Ground-state conditions on ⟨X⟩ for the transverse-field Ising ferromagnet on the line graph of the prismatic pentagonal lattice, J = (−0.2, −0.5, −1, −0.2, −0.4), h = 0.8

Spins 1/2 with Pauli matrices X, Y, Z sit on the infinite line graph of the prismatic pentagonal lattice (a site on each of its bonds, with two sites joined if those bonds meet). Its 2D cell has five sites (A, B1, B2, C1, C2), and C1(−1,1) is C1 shifted by (−1,1) cells. Each cell's twelve bonds form five symmetry classes:
class 1, J₁ = −0.2: B1–C1(−1,1), B1–C2(0,1), B2–C1, B2–C2 (making chains)
class 2, J₂ = −0.5: C1–C2, C1–C2(1,0) (making chains)
class 3, J₃ = −1: A–B1, A–B1(−1,0), A–B2, A–B2(−1,0) (making one-dimensional strands)
class 4, J₄ = −0.2: B1–B2 (making dimers)
class 5, J₅ = −0.4: A–A(1,0) (making chains)
H = Σ J ZᵢZⱼ − h Σ Xᵢ counts each bond once, with h = 0.8. Bound x(C), the mean of ⟨X⟩ over the C sites, from both sides, for every periodic state that has the least energy per site, e.

Bounds and ranges are rounded outwards (lower ends down, upper ends up). Widths and percentages come from the printed numbers.

Let z₁, z₂, z₃, z₄, z₅ be the means of ⟨ZZ⟩ over each class and x(A), x(B), x(C) those of ⟨X⟩ over each letter's sites. Then e = −0.16 z₁ − 0.2 z₂ − 0.8 z₃ − 0.04 z₄ − 0.08 z₅ − 0.16 x(A) − 0.32 x(B) − 0.32 x(C). A ground state is stationary, ⟨[H, O]⟩ = 0 for any local O. It is also stable, ⟨P†[H, P]⟩ ≥ 0, as no local operator P can lower its energy (Bratteli–Kishimoto–Robinson). Both conditions are linear in the state, so they survive averaging over symmetries.

Call C1 site 0 and its neighbours B2, B1(1,−1), C2, C2(1,0) sites 1 to 4. Then
  [H, Z₀]/2i = 0.8 Y₀
  [H, Y₀]/2i = −0.8 Z₀ + 0.2 X₀Z₁ + 0.2 X₀Z₂ + 0.5 X₀Z₃ + 0.5 X₀Z₄
For P = aZ₀ + ibY₀, stability reads a²(0.8 x(C)) + 2ab(0.8) + b²(0.8 x(C) + 0.4 z₁ + z₂) ≥ 0 for all real a and b. So x(C) > 0 and, since |⟨ZZ⟩| ≤ 1, the determinant gives 0.8 x(C)² + 1.4 x(C) ≥ 0.8. That alone proves x(C) ≥ 0.453.
Stationarity of Y₀Z₁, with equivalent strings merged, is
  0.2 x(C) + 0.8 ⟨Y₀Y₁⟩ − 0.8 z₁ + 0.2 ⟨X₀Z₁Z₂⟩ + 0.5 ⟨X₀Z₁Z₃⟩ + 0.5 ⟨X₀Z₁Z₄⟩ = 0.

Any state bounds e from above. These repeat a unit along the given cell vectors, perhaps with commuting or disjoint gates on top, so that interval arithmetic can evaluate them on the infinite lattice.
optimized unit | repeated by | e ≤
five unentangled spins | (1,0) (0,1) | −1.4323
five spins with 12 commuting gates exp(−iθSᶻSᶻ), one a bond, in local axes | (1,0) (0,1) | −1.4349
one 12-site and one 8-site cluster | (3,−1) (1,1) | −1.4345
one 15-site cluster joined by two 4-site and one 3-site gate | (2,−1) (1,1) | −1.4350

The matrix ⟨P†Q⟩ over any list of operators is positive semidefinite in every state. A ground state averaged over symmetries keeps its energy, so entries can be equated under translations and 4 point operations, and many vanish or coincide by spin symmetries and time reversal. Optimizing over the remaining entries, or moments, is a semidefinite program, whose dual certificate is verified in interval arithmetic. Lists are centred on A, B1 and C1, with 1 included, and reach is the sum of an operator's sites' distances from the centre, in bonds. This positivity uses X, Y, Z to reach 2 (63+54+45); H's own bond strings to reach 3 (26+21+16); other Pauli strings on bonds to reach 2 (96+72+48). Stability uses X, Y, Z to reach 1 (21+18+15); bond strings to reach 1 (54+45+36). The equations come from those short products O of two listed operators whose commutator needs no new moment. Each row minimizes and maximizes x(C), and also e where no trial energy is assumed.
row | constraints | moments | equations | x(C) | width, of the possible 2 | e | seconds for x(C)
1 | positivity, and e at most the unentangled state's | 1291 | 0 | 0.466 to 0.682 | 11% | ≥ −1.4359 | 2
2 | positivity, and e at most the best trial state's | 1291 | 0 | 0.522 to 0.630 | 5.4% | ≥ −1.4359 | 3
3 | positivity and stationarity, with no trial state | 1291 | 35 | −0.917 to 0.916 | 92% | −1.4359 to 1.1386 | 3
4 | row 3, and stability for P on one site | 1291 | 35 | 0.546 to 0.915 | 18% | −1.4359 to −0.8352 | 4
5 | row 3, and stability for sums of one-site operators | 1291 | 35 | 0.553 to 0.915 | 18% | −1.4359 to −0.8966 | 3
6 | row 5, with bond strings in those sums | 1403 | 80 | 0.572 to 0.914 | 17% | −1.4358 to −1.0210 | 7
7 | row 6 without stationarity | 1403 | 0 | 0.571 to 0.919 | 17% | −1.4359 to −0.9967 | 4
8 | row 6, and e at most the best trial state's | 1403 | 80 | 0.572 to 0.587 | 0.75% | ≥ −1.4358 | 5
9 | row 8 with longer lists | 3536 | 399 | 0.572 to 0.584 | 0.60% | ≥ −1.4356 | 57

Row 9 takes X, Y, Z to reach 3 (123+111+93) for positivity and X, Y, Z to reach 2 (63+54+45) for stability. The trial energy alone (row 2) leaves a window of 0.108, stability and stationarity alone (row 6) leave 0.342, and together (row 8) they leave 0.015. With no wavefunction at all, the conditions prove e ≤ −1.0210, which is weaker than even the unentangled state.

The rows' certificates aren't printed. Row 9 gives the best lower bound on e, and a trial state the best upper one. So −1.4356 ≤ e ≤ −1.4350. Quantum Monte Carlo on 900 sites at temperature 1/10 gives an uncertified −1.4355 ± 0.0005.
The result is 0.572 ≤ x(C) ≤ 0.584, from row 9. The unentangled state has 0.549, which is ruled out, and the best trial state has 0.574. Row 8 also bounds other symmetry-averaged means:
mean | proved range
z₁ | 0.757 to 0.776
z₂ | 0.678 to 0.693
z₃ | 0.932 to 0.937
ZZ on A–C2 (2 steps apart) | 0.779 to 0.802
ZZ on A–C1 (2 steps apart) | 0.779 to 0.802
ZZ on A–B1(0,−1) (3 steps apart) | 0.905 to 0.938

At other fields, row 6 needs no trial state to give:
h | x(C) | e | width of e's range, relative to its lower end
0.2 | 0.143 to 0.717 | −1.2897 to −0.4215 | 67%
0.4 | 0.287 to 0.806 | −1.3187 to −0.6383 | 52%
0.6 | 0.432 to 0.871 | −1.3673 to −0.8334 | 39%
1 | 0.696 to 0.940 | −1.5235 to −1.2062 | 21%
1.2 | 0.795 to 0.957 | −1.6290 to −1.3907 | 15%
1.6 | 0.910 to 0.975 | −1.8855 to −1.7613 | 6.6%